Glauber dynamics of the Ising antiferromagnet in a field on the stack of kagome layers

Every site of the stack of kagome layers (each site has 4 in-plane bonds and 2 interlayer bonds) has a spin + or −. A configuration's weight has a factor 3/5 per in-plane bond with equal spins, 3/4 per interlayer bond with equal spins and 3 per +. At rate 1 each site is redrawn given the rest. Bound the generator's least nonzero decay rate Δ, for all large periodic systems whose sides are multiples of 6 cells.

All bounds and ranges are rounded outwards (lower limits down, upper ones up). The percentage width comes from the printed bounds.

Dobrushin's bound. A one-site difference between two coupled copies heals at rate 1. It spreads to a neighbour no faster than its influence, the total variation by which it changes that neighbour's law. So Δ ≥ 1 − Σ influence. Throughout, outside neighbours are treated as independent, even if shared or adjacent, which only adds cases. A site's law, as one neighbour (the partner) changes, with one row for each value of its odds:
other neighbours | odds +:− without the partner | P(+) if the partner is +, − | influence (decimals rounded up)
in-plane bond (largest only):
in-plane +++, interlayer ++ | 729:2000 | 2187/12187, 243/643 | 0.1985
in-plane +++, interlayer +− | 81:125 | 243/868, 27/52 | 675/2821
in-plane +++, interlayer −− | 144:125 | 432/1057, 48/73 | 0.2489
in-plane ++−, interlayer ++ | 81:80 | 243/643, 27/43 | 0.2500
in-plane ++−, interlayer +− | 9:5 | 27/52, 3/4 | 3/13
in-plane ++−, interlayer −− | 16:5 | 48/73, 16/19 | 256/1387
in-plane +−−, interlayer ++ | 45:16 | 27/43, 75/91 | 768/3913
in-plane +−−, interlayer +− | 5:1 | 3/4, 25/28 | 1/7
interlayer bond (largest only):
in-plane ++++, interlayer + | 729:2500 | 2187/12187, 243/868 | 0.1006
in-plane ++++, interlayer − | 324:625 | 243/868, 432/1057 | 0.1288
in-plane +++−, interlayer + | 81:100 | 243/643, 27/52 | 0.1414
in-plane +++−, interlayer − | 36:25 | 27/52, 48/73 | 525/3796
in-plane ++−−, interlayer + | 9:4 | 27/43, 3/4 | 21/172
in-plane ++−−, interlayer − | 4:1 | 3/4, 16/19 | 7/76
in-plane +−−−, interlayer + | 25:4 | 75/91, 25/28 | 25/364
in-plane +−−−, interlayer − | 100:9 | 25/28, 400/427 | 75/1708
With the largest influences rounded up, 1 − (4·1/4 + 2·0.1414) is about −0.28, so it fails.

Pairs. Minus the generator is a sum H of projectors hₓ = 1 − (conditional average over site x), which commute unless adjacent, so H² ≥ H + Σ{h,h′} over bonds. Also {h,h′} ≥ −c(h + h′), with c the two sites' maximal correlation given the rest. The largest distinct values:
bond | their odds without each other | joint weights | c²
in-plane | 81:80, 81:80 | [[6561,10800], [10800,6400]] | 0.0625
interlayer | 81:100, 81:100 | [[6561,10800], [10800,10000]] | 0.01997
So the largest c on each bond equals the largest influence, and this gains nothing on Dobrushin.

Clusters. A semidefinite program shares the products in H² among the bonds and the connected sets of k sites, so that each set's Σb{h,h′} + Σah is ≥ 0 for every boundary. Then Δ ≥ 1 − Σa, summed over the sets that contain a site.
k | shapes | boundary cases | Δ ≥ (each a constant) | Δ ≥ (each a depends on the neighbours) | unknowns in the latter | seconds
2 | 2 | 133 | fails (≈ −0.28) | fails (≈ −0.10) | 44 | 0.06
3 | 4 | 2235 | 0.225 | 0.286 | 241 | 7
Without the positive products of non-neighbours, k = 3 gives 0.285.

Upper bound. Δ ≤ ⟨H²⟩/⟨H⟩ for any test function. Take Σεₓuₓ, with u = 1, −1 on +, − and ε having phases in multiples of π/3 whose differences have mean cosine −1/2 on in-plane bonds and −1 on interlayer bonds (averaging over the pattern's symmetric images gives every such bond that mean). With dₓ = hₓuₓ, the ratio is 1 + 2Σ_bonds Re(ε*ε′)⟨dd′⟩/Σ_sites |ε|²⟨d²⟩. Each average lies between its extremes over all boundary conditions of a surrounding patch:
patch | ⟨d²⟩ | ⟨dd′⟩ in-plane | ⟨dd′⟩ interlayer | Δ ≤
12 sites (0.04 s) | 0.462 to 0.876 | 0.077 to 0.2 | 0.047 to 0.111 | 0.717
14 sites (0.07 s) | 0.477 to 0.862 | 0.079 to 0.198 | 0.048 to 0.11 | 0.706
20 sites (1 s) | 0.513 to 0.846 | 0.084 to 0.19 | 0.051 to 0.107 | 0.681
Per cell, the last is 1 + (−6·0.084 − 6·0.051)/(3·0.846). So 0.286 ≤ Δ ≤ 0.681, a width of 58% of the upper bound.